The best order of 6 unequal line charges in a linear harmonic trap

6 classical particles move on the x axis: 2 of kind A (charge q = 1, trap energy 2x²), 2 of kind B (charge q = 2, trap energy x²), 1 of kind C (charge q = 3, trap energy 0.5x²) and 1 of kind D (charge q = 3, trap energy x²). A pair at distance r adds −qq′ ln r. Find the order in the ground state, and enclose its energy E₀.

Bounds, including the cost of other orders, are rounded outwards (lower ones down, upper ones up), and the closest rival's energy down and its slack up. Percentages come from the printed bounds.

Clusters first. Write each trap energy as kx²/2. The k total 15, so Lagrange's identity bounds the trap energy below by Σ_pairs kk′r²/30, and each pair can be minimized alone.
pair | number | energy | best r | minimum
AA | 1 | (8/15)r² − ln r | 0.968 | 0.5323
AB | 4 | (4/15)r² − 2 ln r | 1.936 | −0.3218
AC | 2 | (2/15)r² − 3 ln r | 3.354 | −2.1306
AD | 2 | (4/15)r² − 3 ln r | 2.372 | −1.0908
BB | 1 | (2/15)r² − 4 ln r | 3.873 | −3.4161
BC | 2 | (1/15)r² − 6 ln r | 6.708 | −8.4200
BD | 2 | (2/15)r² − 6 ln r | 4.743 | −6.3405
CD | 1 | (1/15)r² − 9 ln r | 8.216 | −14.4546
So E₀ ≥ −54.59. The sum of a triple's three such pair energies has the minimum (certified as below) AAB 0.0915 (×2), AAC −3.6173 (×1), AAD −1.4467 (×1), BAB −4.0596 (×2), BAC −10.7182 (×4), BAD −7.7279 (×4), CAD −17.2009 (×2), BBC −19.4451 (×1), BBD −14.7109 (×1), CBD −28.6488 (×2). Each pair lies in 4 triples, and dividing the total by 4 gives E₀ ≥ −53.16. The 15 clusters of 4, divided by 6, give −50.27. The 6 clusters of 5, divided by 4, give −47.86.

In a fixed order each pair energy is convex in x′ − x, so it lies above its tangent at trial positions, a constant force qq′/r. The particles then decouple. With G the net force on one from the others, minimizing kx²/2 − Gx gives E ≥ E_trial − Σ (kx − G)²/(2k) for that whole order. Take CBAABD at −5, −1.7, −0.4, 0.2, 1.3, 3.4. For each later particle, a row gives the distance, the pair energy and the force on that particle.
C₁ | 3.3, −7.1635, 1.818 | 4.6, −4.5782, 0.652 | 5.2, −4.946, 0.577 | 6.3, −11.0433, 0.952 | 8.4, −19.1541, 1.071
B₂ | 1.3, −0.5247, 1.538 | 1.9, −1.2837, 1.053 | 3, −4.3944, 1.333 | 5.1, −9.7754, 1.176
A₃ | 0.6, 0.5108, 1.667 | 1.7, −1.0613, 1.176 | 3.8, −4.005, 0.789
A₄ | 1.1, −0.1906, 1.818 | 3.2, −3.4895, 0.938
B₅ | 2.1, −4.4516, 2.857
particle | G | kx | slack
C₁ | −5.07 | −5 | 0.0025
B₂ | −3.282 | −3.4 | 0.0035
A₃ | −1.442 | −1.6 | 0.0031
A₄ | 0.541 | 0.8 | 0.0084
B₅ | 2.422 | 2.6 | 0.0079
D₆ | 6.831 | 6.8 | 0.00024
The rows' pair energies sum to −46.8851 − 15.9782 − 4.5555 − 3.6801 − 4.4516, and the trap adds 29.0400. The minimum for CBAABD is therefore in [−46.537, −46.510].

trial for CBAABD | lower | upper | gap/(Σ_pairs qq′)
equal spacing 1.7 from −4.65, matched to the equilibrium | −58 | −37 | 36%
equilibrium rounded to 0.1 | −46.537 | −46.510 | 0.047%
equilibrium rounded to 0.01 | −46.52063 | −46.52007 | 0.00097%
equilibrium rounded to 0.001 | −46.5203057 | −46.5203024 | 5.7×10⁻⁶%
Here Σ_pairs qq′ = 58. Measured from the final upper bound, the cluster bounds leave 14%, 11%, 6.5% and 2.3%.

The closest rival, CBBAAD, taken at −5.2, −2, −0.6, 0.2, 0.8, 3.1, has the unbalanced forces −0.119, 0.218, −0.189, 0.463, −0.195, 0.021, so it can't go below its energy less its slack, −44.783 − 0.060 = −44.843. Certifying all 90 orders (up to reflection) at their equilibria, in interval arithmetic, took 0.2 s. The table has the lowest 14 and the highest two.
rank | order | spacings | E, at least
1 | CBAABD | 3.35, 1.29, 0.56, 1.09, 2.13 | −46.5203039
2 | CBBAAD | 3.28, 1.36, 0.84, 0.55, 2.32 | −44.80
3 | CBABAD | 3.33, 1.31, 0.76, 0.65, 2.29 | −44.42
4 | BBAADC | 1.52, 1.16, 0.57, 1.59, 3.47 | −43.64
5 | CABABD | 3.68, 0.59, 0.83, 1.12, 2.11 | −43.31
6 | BDAABC | 1.64, 1.41, 0.57, 1.31, 3.36 | −43.21
7 | CAABBD | 3.73, 0.54, 0.73, 1.26, 2.07 | −42.82
8 | BABADC | 1.70, 0.61, 0.81, 1.63, 3.45 | −40.96
9 | CABBAD | 3.68, 0.56, 1.08, 0.62, 2.30 | −40.89
10 | BAABDC | 1.74, 0.54, 0.78, 1.73, 3.40 | −40.79
11 | BDABAC | 1.61, 1.45, 0.84, 0.59, 3.70 | −39.89
12 | BAADBC | 1.75, 0.54, 0.98, 1.56, 3.28 | −39.34
13 | BDBAAC | 1.57, 1.59, 0.73, 0.54, 3.75 | −39.33
14 | BADABC | 1.72, 0.74, 0.96, 1.35, 3.34 | −39.14
89 | ABBCDA | 0.38, 0.97, 1.33, 1.46, 0.45 | −7.26
90 | ABCDBA | 0.36, 1.06, 1.63, 1.13, 0.38 | −6.17
The first equilibrium's energy is at most −46.5203038. So −46.5203039 ≤ E₀ ≤ −46.5203038, and the ground state is CBAABD. Any inequivalent order costs at least 1.7 more, about 2.9% of Σ_pairs qq′.